Anticommuting sets for the transverse-field Ising model on an infinite decorated chain of three sites per cell

Each site has a spin ½ with Pauli matrices X, Y, Z, and a string is a product of these. H is the sum of h over all shifts of the site numbers by multiples of 3. Enclose the ground-state energy per cell, e₀, for
  (a) h = −Z₁Z₂ − Z₁Z₅ − 4Z₂Z₃ − Z₂Z₄ − 2Z₂Z₅ − X₁ − 4X₂ − 3X₃
  (b) h = 2Z₁Z₂ − Z₁Z₅ − Z₂Z₃ + 2Z₂Z₄ − 2Z₂Z₅ − 2X₁ − 2X₂ − 2X₃
  (c) h = −4Z₁Z₂ − 2Z₁Z₅ − 4Z₂Z₃ − 2Z₂Z₄ − 2Z₂Z₅ − X₁ − 2X₂ − 2X₃

Bounds are rounded outwards (lower ones down, upper ones up). Percentages come from the rounded numbers as printed.

(a) Giving each term its own lowest eigenvalue, e₀ ≥ −17. After averaging the state over shifts, a string and its shifts have the same mean. These terms anticommute:
  Z₁Z₂ with X₁, X₂
  Z₁Z₅ with X₁, X₅
  Z₂Z₃ with X₂, X₃
  Z₂Z₄ with X₂, X₄
  Z₂Z₅ with X₂, X₅
A sum Σ aP of mutually anticommuting strings squares to Σ a², so it is at least −√(Σ a²). Splitting the terms into such groups,
  −X₁ − Z₁Z₅ ≥ −√(1 + 1) = −√2
  −4X₂ − 2Z₂Z₅ ≥ −√(16 + 4) = −2√5
  −3X₃ − 4Z₂Z₃ ≥ −√(9 + 16) = −5
  −Z₁Z₂ − Z₂Z₄ ≥ −2 (term by term)
and e₀ ≥ −7 − √2 − 2√5 ≥ −12.8864.

Putting a = ⟨P⟩ gives Σ⟨P⟩² ≤ 1 on any such set. These inequalities can be added with weights, even where the sets overlap. The weighted sets
  2 × {Z₁Z₂, X₁}
  1 × {Z₂Z₃, X₂}
  7 × {Z₂Z₃, X₃}
  2 × {Z₂Z₄, X₂}
  2 × {Z₁Z₅, X₅}
  4 × {Z₂Z₅, X₂}
add up to 2⟨Z₁Z₂⟩² + 2⟨Z₁Z₅⟩² + 8⟨Z₂Z₃⟩² + 2⟨Z₂Z₄⟩² + 4⟨Z₂Z₅⟩² + 2⟨X₁⟩² + 9⟨X₂⟩² + 7⟨X₃⟩² ≤ 18. By Cauchy–Schwarz, with each squared coupling divided by its coefficient in that sum,
  ⟨h⟩² ≤ 18·(1/2 + 1/2 + 16/8 + 1/2 + 4/4 + 1/2 + 16/9 + 9/7) = 1016/7,
so e₀ ≥ −12.0476.

For an upper bound, take these blocks side by side (unnormalized, with Z = 1 on ↑), repeated every three sites:
  5|↑⟩ + |↓⟩ on site 1, with ⟨X₁⟩ = 5/13, ⟨Z₁⟩ = 12/13
  5|↑↑⟩ + 2|↑↓⟩ + |↓↑⟩ + |↓↓⟩ on sites 2 and 3, with ⟨X₂⟩ = 14/31, ⟨Z₂⟩ = 27/31, ⟨X₃⟩ = 22/31, ⟨Z₂Z₃⟩ = 21/31
A term's mean is the product of its parts' means in the blocks. This gives ⟨h⟩ = −(12/13)·(27/31) − (12/13)·(27/31) − 4·(21/31) − (27/31)·(12/13) − 2·(27/31)·(27/31) − 5/13 − 4·(14/31) − 3·(22/31) ≤ −10.9588.

Hence −12.0476 ≤ e₀ ≤ −10.9588, a gap of 9.9% of the trial energy's depth below the spectrum's mean (at 0). A ring of 12 sites gives −11.011 (uncertified).

(b) Term by term, e₀ ≥ −14. Grouping the terms,
  −2X₁ + 2Z₁Z₂ ≥ −√(4 + 4) = −2√2
  −2X₂ + 2Z₂Z₄ ≥ −√(4 + 4) = −2√2
  −2X₃ − Z₂Z₃ ≥ −√(4 + 1) = −√5
  −Z₁Z₅ − 2Z₂Z₅ ≥ −3 (term by term)
and e₀ ≥ −3 − 4√2 − √5 ≥ −10.8930.

The weighted sets
  4 × {Z₁Z₂, X₁}
  4 × {Z₂Z₃, X₃}
  3 × {Z₂Z₄, X₂}
  1 × {Z₂Z₄, X₄}
  2 × {Z₁Z₅, X₁}
  4 × {Z₂Z₅, X₂}
add up to 4⟨Z₁Z₂⟩² + 2⟨Z₁Z₅⟩² + 4⟨Z₂Z₃⟩² + 4⟨Z₂Z₄⟩² + 4⟨Z₂Z₅⟩² + 7⟨X₁⟩² + 7⟨X₂⟩² + 4⟨X₃⟩² ≤ 18. By Cauchy–Schwarz,
  ⟨h⟩² ≤ 18·(4/4 + 1/2 + 1/4 + 4/4 + 4/4 + 4/7 + 4/7 + 4/4) = 1485/14,
so e₀ ≥ −10.2991.

For an upper bound, take these blocks side by side, repeated every three sites:
  |↑⟩ + 3|↓⟩ on site 1, with ⟨X₁⟩ = 3/5, ⟨Z₁⟩ = −4/5
  6|↑⟩ + |↓⟩ on site 2, with ⟨X₂⟩ = 12/37, ⟨Z₂⟩ = 35/37
  3|↑⟩ + 2|↓⟩ on site 3, with ⟨X₃⟩ = 12/13, ⟨Z₃⟩ = 5/13
This gives ⟨h⟩ = 2·(−4/5)·(35/37) − (−4/5)·(35/37) − (35/37)·(5/13) + 2·(35/37)·(−4/5) − 2·(35/37)·(35/37) − 2·(3/5) − 2·(12/37) − 2·(12/13) ≤ −8.1185.

Hence −10.2991 ≤ e₀ ≤ −8.1185, a gap of 27% of the trial energy's depth below the spectrum's mean (at 0). A ring of 12 sites gives −8.167.

(c) Term by term, e₀ ≥ −19. Grouping the terms,
  −X₁ − 2Z₁Z₅ ≥ −√(1 + 4) = −√5
  −2X₂ − 4Z₁Z₂ ≥ −√(4 + 16) = −2√5
  −2X₃ − 4Z₂Z₃ ≥ −√(4 + 16) = −2√5
  −2Z₂Z₄ − 2Z₂Z₅ ≥ −4 (term by term)
and e₀ ≥ −4 − 5√5 ≥ −15.1804.

The weighted sets
  2 × {Z₁Z₂, X₁}
  2 × {Z₂Z₃, X₃}
  1 × {Z₂Z₄, X₂}
  1 × {Z₁Z₅, X₅}
  1 × {Z₂Z₅, X₂}
add up to 2⟨Z₁Z₂⟩² + ⟨Z₁Z₅⟩² + 2⟨Z₂Z₃⟩² + ⟨Z₂Z₄⟩² + ⟨Z₂Z₅⟩² + 2⟨X₁⟩² + 3⟨X₂⟩² + 2⟨X₃⟩² ≤ 7. By Cauchy–Schwarz,
  ⟨h⟩² ≤ 7·(16/2 + 4 + 16/2 + 4 + 4 + 1/2 + 4/3 + 4/2) = 1337/6,
so e₀ ≥ −14.9277.

For an upper bound, take the state, repeated every three sites:
  |↓↓↑⟩ + 4|↓↓↓⟩ on sites 1, 2 and 3, with ⟨X₁⟩ = ⟨X₂⟩ = 0, ⟨Z₁⟩ = ⟨Z₂⟩ = −1, ⟨X₃⟩ = 8/17, ⟨Z₁Z₂⟩ = 1, ⟨Z₂Z₃⟩ = 15/17
This gives ⟨h⟩ = −4 − 2·(−1)·(−1) − 4·(15/17) − 2·(−1)·(−1) − 2·(−1)·(−1) − 2·(8/17) = −246/17 ≤ −14.4705.

Hence −14.9277 ≤ e₀ ≤ −14.4705, a gap of 3.2% of the trial energy's depth below the spectrum's mean (at 0). A ring of 12 sites gives −14.665.